A one-dimensional cluster A₂B₂C with contact forces

The real line holds two bosons A of mass 1, two bosons B of mass 3 and one particle C of mass 5. H = Σpᵢ²/2mᵢ + Σgᵢⱼδ(xᵢ − xⱼ) over ten pairs (ħ = 1), where g(AA) = −1, g(AB) = −4, g(AC) = 0, g(BB) = −1 and g(BC) = −3. Is A₂B₂C stable, and where is the bottom E of its spectrum?

Decimal bounds, including those on the margin of stability, are rounded outwards (lower ones down, upper ones up). Percentages come from the printed bounds.

A pair of reduced mass μ has the cusp exp(−κ|x|), with κ = −μg: κ(AA) = 1 × 1/2 = 1/2, κ(AB) = 4 × 3/4 = 3, κ(AC) = 0 × 5/6 = 0, κ(BB) = 1 × 3/2 = 3/2 and κ(BC) = 3 × 15/8 = 45/8. So A₂ is bound at −½ × 1/2 × 1 = −1/4, AB is bound at −½ × 3 × 4 = −6, B₂ is bound at −½ × 3/2 × 1 = −3/4 and BC is bound at −½ × 45/8 × 3 = −135/16.

Hall–Post: the internal kinetic energy is the sum of the pairs' relative ones with weights (mᵢ + mⱼ)/13, and each weight divides that pair's energy. That gives E ≥ −(1/4)/(2/13) − 4 × 6/(4/13) − (3/4)/(6/13) − 2 × (135/16)/(8/13) = −6955/64 ≥ −108.6719.

Barta: E is at least the least Hψ/ψ of any positive ψ. The product ψ of the ten cusps cancels every δ, and decays in each gap at the rate a = Σκ of the pairs spanning it. With vᵢ = −∂ᵢ ln ψ/mᵢ, the 16 orderings up to reflection have
ordering | a | v | Hψ/ψ = −Σ½mv² | probability, rounded to sum to 1
AABBC | 13/2, 12, 105/8, 45/4 | −13/2, −11/2, −3/8, 5/8, 9/4 | −3181/64 | 0.1041
AABCB | 13/2, 12, 105/8, 105/8 | −13/2, −11/2, −3/8, 0, 35/8 | −4171/64 | 0.0893
AACBB | 13/2, 12, 93/4, 105/8 | −13/2, −11/2, −9/4, 27/8, 35/8 | −6061/64 | 0.0504
ABABC | 13/2, 109/8, 105/8, 45/4 | −13/2, −19/8, 1/2, 5/8, 9/4 | −2749/64 | 0.0917
ABACB | 13/2, 109/8, 105/8, 105/8 | −13/2, −19/8, 1/2, 0, 35/8 | −3739/64 | 0.0786
ABBAC | 13/2, 109/8, 71/4, 45/4 | −13/2, −19/8, −11/8, 13/2, 9/4 | −4237/64 | 0.0678
ABBCA | 13/2, 109/8, 71/4, 13/2 | −13/2, −19/8, −11/8, 9/4, 13/2 | −4237/64 | 0.1174
ABCAB | 13/2, 109/8, 109/8, 105/8 | −13/2, −19/8, 0, 1/2, 35/8 | −3739/64 | 0.0757
ABCBA | 13/2, 109/8, 109/8, 13/2 | −13/2, −19/8, 0, 19/8, 13/2 | −3787/64 | 0.0765
ACABB | 13/2, 71/4, 93/4, 105/8 | −13/2, −9/4, −11/2, 27/8, 35/8 | −6061/64 | 0.0341
ACBAB | 13/2, 71/4, 109/8, 105/8 | −13/2, −9/4, 11/8, 1/2, 35/8 | −4189/64 | 0.0581
BAABC | 105/8, 109/8, 105/8, 45/4 | −35/8, −1/2, 1/2, 5/8, 9/4 | −2701/64 | 0.0454
BAACB | 105/8, 109/8, 105/8, 105/8 | −35/8, −1/2, 1/2, 0, 35/8 | −3691/64 | 0.0389
BABAC | 105/8, 109/8, 71/4, 45/4 | −35/8, −1/2, −11/8, 13/2, 9/4 | −4189/64 | 0.0336
BACAB | 105/8, 109/8, 109/8, 105/8 | −35/8, −1/2, 0, 1/2, 35/8 | −3691/64 | 0.0187
BBAAC | 105/8, 93/4, 71/4, 45/4 | −35/8, −27/8, 11/2, 13/2, 9/4 | −6061/64 | 0.0197
The least value, in AACBB, ACABB and BBAAC, proves E ≥ −6061/64 ≥ −94.7032. The probabilities go as 1/Πa, halved for ABCBA and BACAB with no separate mirror image, and averaging with their unrounded values gives E ≤ −61.8390.

The v need not be a gradient. Squaring ∂ᵢ + mᵢvᵢ proves E ≥ −max Σ½mv² whenever the separation speeds of two neighbours, before and after their exchange, add up to at least −2g: 2 for AA, 8 for AB, 0 for AC, 2 for BB and 6 for BC. The optimum rounds to this, with v reversed and negated in mirror images.
ordering | v | Σ½mv²
AABBC | −7.02, −6.02, −0.65, 0.35, 2.8 | 63.1779
AABCB | −6.44, −5.44, −1.05, 0.55, 4.1 | 63.1586
AACBB | −5.5, −4.5, −1.76, 2.64, 3.64 | 63.3228
ABABC | −7.53, −2.98, −0.35, 0.82, 2.86 | 63.1899
ABACB | −6.73, −2.87, 0.74, 0.34, 4.3 | 63.2996
ABBAC | −7.14, −2.14, −1.14, 5.69, 2.25 | 63.1529
ABBCA | −7.02, −2.18, −1.18, 2.28, 5.72 | 63.2126
ABCAB | −6.45, −2.82, 0.18, 0.58, 4.49 | 63.2192
ABCBA | −6.63, −2.54, 0, 2.54, 6.63 | 63.3117
ACABB | −5.08, −1.87, −4.61, 2.67, 3.67 | 63.1682
ACBAB | −5.77, −2.3, 0.7, 1.42, 4.58 | 63.07925
BAABC | −5.11, −1.66, −0.66, 1.1, 2.87 | 63.171
BAACB | −4.72, −0.58, 0.42, 0.2, 4.43 | 63.21135
BABAC | −4.63, −1.63, −0.51, 5.73, 2.26 | 63.0594
BACAB | −4.59, −0.22, 0, 0.22, 4.59 | 63.2527
BBAAC | −3.7, −2.7, 4.18, 5.18, 1.97 | 63.32465
In ABBCA, for instance, AB has 4.84 + 3.16 = 8 with BABCA, BB has 2 × 1 = 2, BC has 3.46 + 2.54 = 6 with ABCBA and CA has 3.44 − 3.44 = 0 with ABBAC. Hence E ≥ −63.32465.

For an upper bound, let the rate in a gap depend freely on the two groups that it separates: a = 6.5 for A–AB₂C, 13.1 for B–A₂BC, 12.4 for C–A₂B₂, 12 for A₂–B₂C, 14.3 for AB–ABC, 17.5 for AC–AB₂, 21.6 for B₂–A₂C and 14.4 for BC–A₂B.
ordering | probability | v | Σ½mv² | contacts Σga
AABBC | 0.0953 | −6.5, −5.5, −0.8, 2/3, 2.48 | 53.25 | −6.5 − 48 − 14.4 − 37.2 = −106.1
AABCB | 0.0902 | −6.5, −5.5, −0.8, 0.26, 131/30 | 65.98 | −6.5 − 48 − 43.2 − 39.3 = −137
AACBB | 0.0602 | −6.5, −5.5, −1.92, 17/6, 131/30 | 86.11 | −6.5 − 64.8 − 13.1 = −84.4
ABABC | 0.0800 | −6.5, −2.6, −0.1, 2/3, 2.48 | 47.31 | −26 − 57.2 − 57.6 − 37.2 = −178
ABACB | 0.0757 | −6.5, −2.6, −0.1, 0.26, 131/30 | 60.04 | −26 − 57.2 − 39.3 = −122.5
ABBAC | 0.0658 | −6.5, −2.6, −16/15, 5.1, 2.48 | 61.35 | −26 − 14.3 − 70 = −110.3
ABBCA | 0.1256 | −6.5, −2.6, −16/15, 2.2, 6.5 | 66.20 | −26 − 14.3 − 52.5 = −92.8
ABCAB | 0.0763 | −6.5, −2.6, 0, 1.2, 131/30 | 60.59 | −26 − 42.9 − 52.4 = −121.3
ABCBA | 0.0768 | −6.5, −2.6, 0, 2.6, 6.5 | 62.53 | −26 − 42.9 − 42.9 − 26 = −137.8
ACABB | 0.0413 | −6.5, −2.2, −4.1, 17/6, 131/30 | 82.27 | −86.4 − 13.1 = −99.5
ACBAB | 0.0623 | −6.5, −2.2, 16/15, 1.2, 131/30 | 64.25 | −52.5 − 57.2 − 52.4 = −162.1
BAABC | 0.0397 | −131/30, −1.2, −0.1, 2/3, 2.48 | 45.37 | −52.4 − 14.3 − 57.6 − 37.2 = −161.5
BAACB | 0.0376 | −131/30, −1.2, −0.1, 0.26, 131/30 | 58.10 | −52.4 − 14.3 − 39.3 = −106
BABAC | 0.0327 | −131/30, −1.2, −16/15, 5.1, 2.48 | 59.41 | −52.4 − 57.2 − 70 = −179.6
BACAB | 0.0189 | −131/30, −1.2, 0, 1.2, 131/30 | 58.64 | −52.4 − 52.4 = −104.8
BBAAC | 0.0216 | −131/30, −17/6, 4.1, 5.1, 2.48 | 77.43 | −13.1 − 86.4 − 17.5 = −117
The unrounded entries give E ≤ −62.3771, and sums of 3, 8 and 24 such functions, with identical particles told apart and then symmetrized, give −62.4914, −62.6694 and −62.7377 (2.4 s).

Against E ≤ −62.7377, relative gaps are 73% for Hall–Post, 51% for Barta and 0.75% for the unrounded v, whose bound is −63.2082 (30 ms). Uncertified, the optimum's multipliers (and the trial state) give probability 0.128 (0.127) to ABBCA, 0.094 (0.094) to AABCB and 0.083 (0.088) to AABBC, the trial state's three likeliest orderings, while ⟨δ⟩ is 3.07 (3.07) for AA, 4.62 (4.56) for AB, 3.69 (3.78) for AC, 5.56 (5.65) for BB and 7.31 (7.30) for BC.

The same bound on the fragments gives thresholds of at least −40.2650 for A + AB₂C, at least −37.4958 for C + A₂B₂, at least −23.4511 for B + A₂BC, at least −22.3441 for BC + A₂B, at least −21.2543 for A₂ + B₂C, at least −21.0342 for AB + ABC, at least −16.8534 for AC + AB₂ and at least −1.0001 for B₂ + A₂C. So A₂B₂C is stable, by at least 22.4727, or about 36% of |E|.